Choosing moments to bound the energy of a seven-site cluster with 10 bonds in the Hubbard model

The seven sites have one orbital each, and the 10 bonds are 1–2–3–4, 5–6, 1–3, 1–4, 1–5, 1–6, 1–7 and 2–4. The Hamiltonian is H = −t Σ hᵢⱼ + U Σ nᵢ↑nᵢ↓, where hᵢⱼ = Σσ (c†ᵢσ cⱼσ + h.c.) hops along a bond. Here t = 1 and U = 3, so energies are in units of t.

E₀ is the lowest energy of this finite lattice model with six electrons. Which of 11 families of constraints raise a lower bound on it most cheaply?

Bounds are rounded outwards (lower ones down, upper ones up), and in the table of candidates, shares between 1.5% and 2% are rounded down. Unless stated otherwise, gaps and percentages come from the printed numbers.

The one-electron levels are −3.357, −1.370, −0.223, 1 (three times) and 1.950, so six free electrons close a shell below a gap of 1.223, at a total of −9.90. With the interaction, the best determinant found, with Sᶻ = 1, gives E₀ ≤ −5.8189, and a Lanczos vector of spin 0 over 1225 determinants gives E₀ ≤ −6.4384. Their difference, 0.6195, serves as the correlation energy.

A ground state makes the matrix ⟨A†B⟩ positive semidefinite for A, B in any list of operators, and has ⟨A†(Σnᵢ − 6)⟩ = 0, so the least ⟨H⟩ under these conditions is a lower bound. The first list has 1, cᵢσ, nᵢ, nᵢ↑nᵢ↓, cᵢ↑cᵢ↓, the spins Sᵢ and their adjoints. Averaging over spin rotations and the 12 permutations of the sites that preserve H leaves 62 unknown moments, and the bound is −9.1834. No state has the optimal moments found. They make site 1 empty, single and double with probabilities p₀ = 0.000, p₁ = 1.000 and p₂ = 0.000, for which Cauchy–Schwarz limits √(⟨h₁₂⟩² + ⟨h₁₃⟩² + ⟨h₁₄⟩² + ⟨h₁₅⟩² + ⟨h₁₆⟩² + ⟨h₁₇⟩²) to √(8p₁)(√p₀ + √p₂) = 0.00, yet they have √(0.444² + 0.444² + 0.444² + 0.575² + 0.575² + 1.500²) = 1.87.

At site 2 the equations of motion are
  [c₂↑, H] = −c₁↑ − c₃↑ − c₄↑ + 3n₂↓c₂↑,
  [n₂↓c₂↑, H] = 3n₂↓c₂↑ − (n₂↓c₁↑ − S⁻₂c₁↓ + c†₁↓c₂↑c₂↓) − (n₂↓c₃↑ − S⁻₂c₃↓ + c†₃↓c₂↑c₂↓) − (n₂↓c₄↑ − S⁻₂c₄↓ + c†₄↓c₂↑c₂↓).
They suggest some of these 11 candidates, each taken together with adjoints, spin-rotated images and i ↔ j:
- Hubbard operators: nᵢ↓cᵢ↑ on the 7 sites
- bond hops: c†ᵢσ cⱼσ′ on the 10 bonds
- spin-dressed electrons: Sᶻᵢcⱼ↑ + S⁻ᵢcⱼ↓ on the 10 bonds
- charge-dressed electrons: nᵢcⱼ↑ on the 10 bonds
- pair-dressed holes: c†ⱼ↓cᵢ↑cᵢ↓ on the 10 bonds
- spin-3/2 operators: S⁺ᵢcⱼ↓ on the 10 bonds
- electron triples: cᵢ↑cᵢ↓cⱼ↑ on the 10 bonds
- distant spin dressings: Sᶻᵢcₖ↑ + S⁻ᵢcₖ↓ on the 11 pairs i, k two bonds apart
- distant pairs: cᵢσ cₖσ′ on the 11 pairs i, k two bonds apart
- three-site operators: the spin-½ parts of c†cc, one factor per site, on the 16 connected triples
- three-site density matrices: ρ ⪰ 0 on the 16 connected triples

Each round tries every candidate left. The table gives the share of the remaining gap that it closes, and in brackets the moments that it adds. Of those that close at least 2% and a third of the round's largest share, the best per added moment is kept. A row ends when its family is kept. We stop after six rounds. Figures for sets whose bounds aren't printed use unrounded values.

candidate | round 1 | round 2 | round 3 | round 4 | round 5 | round 6
Hubbard operators | 72% (22)
bond hops | 76% (78) | 53% (70) | 11% (51) | 8% (51) | 0% (37) | 0% (29)
spin-dressed electrons | 0% (71) | 82% (74)
charge-dressed electrons | 44% (69) | 33% (72) | 32% (91) | 29% (91)
pair-dressed holes | 45% (61) | 4% (76) | 21% (93) | 19% (93) | 31% (112)
spin-3/2 operators | 0% (64) | 0% (54) | 13% (9)
electron triples | 0% (69) | 0% (59) | 1% (51) | 1% (51) | 1.9% (43) | 9% (9)
distant spin dressings | 0% (61) | 10% (66) | 31% (102) | 24% (93) | 31% (116) | 49% (139)
distant pairs | 2% (36) | 0% (30) | 1% (30) | 0% (30) | 0% (30) | 0.3% (23)
three-site operators | 0% (323) | 14% (397) | 33% (446) | 26% (442) | 71% (405) | 96% (353)
three-site density matrices | 61% (330) | 62% (308) | 32% (253) | 26% (253) | 20% (202) | 41% (149)

round | added | moments | largest block | seconds for the kept set | E₀ ≥ | gap/correlation energy
1 | Hubbard operators | 84 | 10 | 0.04 | −7.2169 | 126%
2 | spin-dressed electrons | 158 | 22 | 0.07 | −6.5798 | 23%
3 | spin-3/2 operators | 167 | 22 | 0.07 | −6.5621 | 20%
4 | charge-dressed electrons | 258 | 33 | 0.2 | −6.5268 | 14%
5 | pair-dressed holes | 370 | 45 | 0.2 | −6.4992 | 9.8%
6 | distant spin dressings | 509 | 55 | 0.6 | −6.4697 | 5.1%

The spin-dressed electrons work together with the Hubbard operators: they raise the bound by under 0.001 in round 1, but by 0.6371 in round 2. Once the Hubbard operators are in, the gain from bond hops falls from 2.099 to 0.413. Leaving one family out of the final set multiplies its gap by 18 (Hubbard operators), 11 (spin-dressed electrons), 1.07 (spin-3/2 operators), 2.3 (charge-dressed electrons), 1.96 (pair-dressed holes) and 1.94 (distant spin dressings).

Here are some uncertified moments of the optima found, beside the symmetry-averaged trial state's. Spin correlations are left out where the energy needn't fix them yet.

moment | round 1 | round 2 | round 6 | trial state
⟨n₁⟩ | 0.803 | 0.851 | 0.892 | 1.008
⟨n₂⟩ | 0.790 | 0.798 | 0.744 | 0.629
⟨n₅⟩ | 0.935 | 0.869 | 0.890 | 0.939
⟨n₇⟩ | 0.959 | 1.017 | 1.095 | 1.226
⟨n₁↑n₁↓⟩ | 0.098 | 0.120 | 0.135 | 0.169
⟨n₂↑n₂↓⟩ | 0.053 | 0.068 | 0.064 | 0.052
⟨n₅↑n₅↓⟩ | 0.087 | 0.084 | 0.088 | 0.094
⟨n₇↑n₇↓⟩ | 0.027 | 0.091 | 0.158 | 0.272
⟨h₁₂⟩ | 0.579 | 0.551 | 0.511 | 0.388
⟨h₁₅⟩ | 0.841 | 0.756 | 0.675 | 0.506
⟨h₁₇⟩ | 0.949 | 1.014 | 1.131 | 1.508
⟨h₂₃⟩ | 0.970 | 0.902 | 0.986 | 1.193
⟨h₅₆⟩ | 1.315 | 1.437 | 1.477 | 1.530
⟨S₁·S₂⟩ | – | −0.055 | −0.034 | −0.012
⟨S₁·S₅⟩ | – | −0.089 | −0.056 | −0.022
⟨S₁·S₇⟩ | – | −0.212 | −0.266 | −0.420
⟨S₂·S₃⟩ | – | −0.225 | −0.173 | −0.183

The mean occupations per one-electron orbital, each rounded on its own, are:

level | round 1 | round 2 | round 6 | trial state
−3.357 | 1.983 | 1.939 | 1.939 | 1.943
−1.370 | 1.926 | 1.875 | 1.863 | 1.866
−0.223 | 1.165 | 1.246 | 1.403 | 1.729
1.000 | 0.295 | 0.281 | 0.218 | 0.080
1.950 | 0.040 | 0.096 | 0.141 | 0.222

With the multipliers checked in interval arithmetic, the families kept give −6.4697 ≤ E₀ ≤ −6.4384. For other values of U, here is the bracket with the first list and Hubbard operators, and the share of it that one more family closes.

U | −8 | −2 | 1 | 2 | 4 | 8 | 16
E₀ ≤ | −27.155 | −13.314 | −8.499 | −7.341 | −5.867 | −4.703 | −3.832
E₀ ≥ | −27.779 | −13.426 | −8.568 | −7.743 | −6.799 | −5.670 | −4.651
bond hops | 16% | 32% | 71% | 70% | 49% | 48% | 45%
spin-dressed electrons | 21% | 66% | 88% | 91% | 76% | 75% | 74%
charge-dressed electrons | 76% | 83% | 81% | 57% | 28% | 24% | 26%
pair-dressed holes | 31% | 46% | 31% | 14% | 3% | 4% | 6%
spin-3/2 operators | 0% | 0% | 0% | 0% | 0% | 0% | 0%
electron triples | 0% | 0% | 0% | 0% | 0% | 0% | 0%
distant spin dressings | 1% | 8% | 26% | 13% | 9% | 10% | 13%
distant pairs | 0% | 0% | 0% | 0% | 0% | 0% | 0%
three-site operators | 12% | 63% | 52% | 25% | 12% | 11% | 11%
three-site density matrices | 56% | 59% | 58% | 70% | 58% | 62% | 70%